The transverse-field Ising model on a pair of edge-sharing tetrahedra, at Γ = 4

With Pauli matrices on 6 sites, H = C − Γ Σ Xᵢ and C = Σ J ZᵢZⱼ over 11 bonds:
J = 2 on 3–4, 5–6
J = −1 on 1–2, 1–3, 1–4, 1–5, 1–6, 2–3, 2–4, 2–5, 2–6
Bound the lowest energy E₀.

Bounds are rounded outwards (lower ones down, upper ones up), and the values g(b) are rounded down before they are summed. Errors come from the printed bounds.

C is least, −5, in 18 configurations, such as all up, which frustrates 3–4, 5–6. So −5 − 6×4 = −29 ≤ E₀ ≤ −24, the energy with every X = 1. Give each site half of its bonds' energy, of size at most ½Σ|J|. Xᵢ anticommutes with that, so E₀ ≥ −4×√(4² + 2²) − 2×√(4² + 2.5²) ≥ −27.323. That ignores frustration. Sharing out only 0.75C, and bounding the rest by C's minimum, E₀ ≥ −0.25×5 − 4×√(4² + 1.5²) − 2×√(4² + 1.875²) ≥ −27.174.

No off-diagonal element is positive, so E₀ ≥ min Hψ/ψ over configurations, for any ψ > 0 (Barta). Take ψ = r^(C/2) with r = 0.893. If flipping site i raises C by 2bᵢ, then Hψ/ψ = Σ g(bᵢ) with g(b) = −b/2 − 4×0.893ᵇ, which is at least −4.772 at b = 5, −4.544 at 4, −4.349 at 3, −4.19 at 2, −4.072 at 1, −4 at 0, −3.98 at −1, −4.016 at −2, −4.118 at −3, −4.291 at −4, −4.544 at −5. The worst configuration at each value of C:
C | configurations | down spins of the worst | Hψ/ψ
−5 | 18 | {} | 2g(5) + 4g(0) ≥ −25.544
−3 | 8 | {1,3,5} | 4g(2) + 2g(−1) ≥ −24.72
1 | 16 | {1,3} | 2g(2) + g(1) + 2g(−2) + g(−3) ≥ −24.602
3 | 12 | {1,2,3} | g(4) + g(0) + 2g(−1) + 2g(−4) ≥ −25.086
5 | 8 | {1} | g(3) + 4g(−2) + g(−5) ≥ −24.957
11 | 2 | {1,2} | 2g(−3) + 4g(−4) ≥ −25.4
So Barta's bound is E₀ ≥ −25.544.

The eigenvector certifies −24.96895 ≤ E₀ ≤ −24.96894. It has mean X ≈ 0.96, and weight ≈ 0.47 on the 18 minima of C. Optimized Barta and Rayleigh bounds, with sizes counted after symmetry, and errors from that upper end relative to the 0.96894 that it gains below −24:
  log ψ ∝ C (1 parameter): −25.522 (57%) and −24.9640 (0.51%)
  a weight per bond (3 parameters): −25.138 (17%) and −24.9675 (0.15%)
  + ZᵢZⱼ at distance 2 (4 parameters): −24.995 (2.7%) and −24.96891 (<0.01%)
  + any function of each bᵢ (8 parameters): −24.96959 (0.067%) and −24.96894 (<0.01%)
Minimizing ⟨H⟩ subject only to ⟨O†O⟩ ≥ 0 needs no enumeration. It gives −24.993 (2.5%; 14 moments) with O spanned by 1 and single Paulis, −24.993 (2.5%; 24 moments) with bond ZZ too and −24.96895 (<0.01%; 82 moments) with all bond strings.

The two simple lower bounds at other fields, each retuned, with wC shared out among the sites and the rest bounded by C's minimum:
Γ | w | anticommutation ≥ | r | Barta ≥ | E₀ ≤
0.25 | 0.05 | −6.39 | 0.53 | −6.03 | −5.76
1 | 0.2 | −10.55 | 0.72 | −9.39 | −8.74
3 | 0.55 | −21.64 | 0.864 | −19.89 | −19.24
10 | 1 | −61.41 | 0.9527 | −60.70 | −60.41